The vertical singlet–triplet gap of 1-cyanonaphthalene, by partitioning

1-Cyanonaphthalene, C₁₁H₇N, has the SMILES N#Cc1cccc2ccccc12, whose order numbers its heavy atoms. It is held planar, with these (y, z) in Å: N1 (−1.93, 3.48), C2 (−1.09, 2.67), C3 (−0.06, 1.67), C4 (1.27, 2.06), C5 (2.30, 1.10), C6 (1.99, −0.25), C7 (0.64, −0.69), C8 (0.30, −2.07), C9 (−1.01, −2.48), C10 (−2.05, −1.52), C11 (−1.76, −0.17), C12 (−0.42, 0.28). Hydrogens lie on the outer bisectors, with C–H = 1.09 Å. Ĥ is the Coulomb Hamiltonian of 8 of its 12 valence π electrons (72 electrons in all are frozen) in 8 orbitals: π₃² π₄² π₅² π₆² of Hartree–Fock (RHF) in 6-31G, and the lowest 4 of the 6 virtual π combinations closest to the STO-3G space. Its rounded integrals define a finite-basis problem, not the continuum one. Energies are in mEh, with totals counted from E(RHF) = −474.907 Eh. The Fock levels are π₃ −458 (21% on C5), π₄ −396 (15% each on C11 and C8), π₅ −340, π₆ −305, π₇ 123 (21% on C6), π₈ 189, π₉ 238 and π₁₀ 327. Percentages are uncertified weights of orbitals on atoms and, below, of vectors in excitations i → a of the RHF determinant (only the largest are listed). The active orbitals are then relaxed to minimize the mean energy of the two states below (CASSCF), and keep their names.

Bound G = E(triplet) − E(singlet) between the lowest states of each spin in these orbitals (labels in Cs), from growing sets of perturbatively selected configurations. Bounds are rounded outwards. Widths are taken from the printed bounds; other table entries, intermediate steps and diagnostics use unrounded values.

As an exception, the bounds on G come from the printed bounds on the two energies. The Ritz bound U is rounded up.

Each set starts from the heaviest configuration in its spin's lowest state, as found by an untimed diagonalization. The kept configurations give a Ritz bound U, with residual r. Replacing Ĥ's block among the others by anything smaller gives a lower bound, as a small Schur complement. Two choices are a flat floor q, and a scaled diagonal U + κ(D − U), with D each configuration's mean energy. The best q and κ are found from that whole block, and proved by Cholesky factorizations. For small r, the scaled bound is usually about U − e₂/κ, where e₂ = Σr²/(D − U) is the second-order correction.

The singlet (1764 ¹A′ states) starts from RHF's occupations. Its largest second-order terms are 11.2 (π₅ π₆ → π₇ π₈), 5.64 (π₅² → π₈²) and 5.01 (π₆² → π₇²). With a residual norm of 218.53 and q = 117, the flat bound is 59.05 − √(57.95² + 218.53²) ≈ −167.1.
kept | ms | U | ‖r‖ | q | flat bound | e₂ | κ | scaled bound | state that limits κ
1 | 6200 | 1.2 | 219 | 117 | −167.1 | 72.7 | 0.28 | −142.7 | 33% π₅ → π₇
7 | 3500 | −24.5 | 193 | 117 | −165.0 | 47.1 | 0.33 | −129.0 | 33% π₅ → π₇
28 | 6000 | −52.5 | 138 | 122 | −139.4 | 20.0 | 0.38 | −102.4 | 32% π₅ → π₇
107 | 1600 | −69.6 | 78.7 | 137 | −108.1 | 5.16 | 0.44 | −83.0 | 31% π₅ → π₇
313 | 1700 | −74.0 | 43.5 | 168 | −84.9 | 1.35 | 0.52 | −77.0 | 30% π₆ → π₈
794 | 2800 | −75.40 | 17.6 | 313 | −76.34 | 0.192 | 0.70 | −75.71 | 6.7% π₄ π₅² → π₇ π₈ π₁₀
With 313 kept, the scaled bound is 1.4 under the uncertified −75.620, and the flat one 9.3. Plain U − e₂ is no bound: with 1 kept it gives −71.5, above that −75.620.

The triplet (2352 ³A′ states) starts from π₆ → π₇. Left outside is a state that is 57% π₅ → π₇, too low for a useful κ. With a residual norm of 218.62 and q = 104, the flat bound is 123.57 − √(19.57² + 218.62²) ≈ −96.0.
kept | ms | U | ‖r‖ | q | flat bound | e₂ | κ | scaled bound | state that limits κ
1 | 6700 | 143.2 | 219 | 104 | −96.0 | – | – | – | 57% π₅ → π₇
9 | 1900 | 109.8 | 199 | 107 | −92.8 | – | – | – | 61% π₅ → π₇
37 | 7500 | 82.1 | 162 | 111 | −81.2 | 33.2 | 0.14 | −41.8 | 56% π₅ → π₇
131 | 6800 | 56.0 | 103 | 135 | −38.8 | 10.7 | 0.34 | 23.3 | 25% π₅ → π₇
402 | 4200 | 47.1 | 63.6 | 156 | −21.9 | 3.41 | 0.49 | 39.1 | 48% π₅ → π₇
1058 | 13000 | 43.79 | 28.0 | 294 | 39.50 | 0.573 | 0.65 | 42.82 | 5.3% π₅ π₆² → π₈² π₉
With 402 kept, the scaled bound is 4.0 under the uncertified 43.145, and the flat one 65. Plain U − e₂ is no bound: with 37 kept it gives 48.9, above that 43.145. Ignoring the signs outside the kept 402, as Gershgorin's discs do, would cut κ from 0.49 to −1.23.

Row by row, with the better lower bound, G lies in [−97.2, 285.9], [−68.3, 238.8], [10.7, 184.5], [92.9, 139.0], [113.1, 124.1] and [118.22, 119.50]. The last is [3.216, 3.252] eV, with a width of 1.1% of the uncertified |G| = 118.8 mEh. In this space the singlet is lower, as row 3 is the first to show.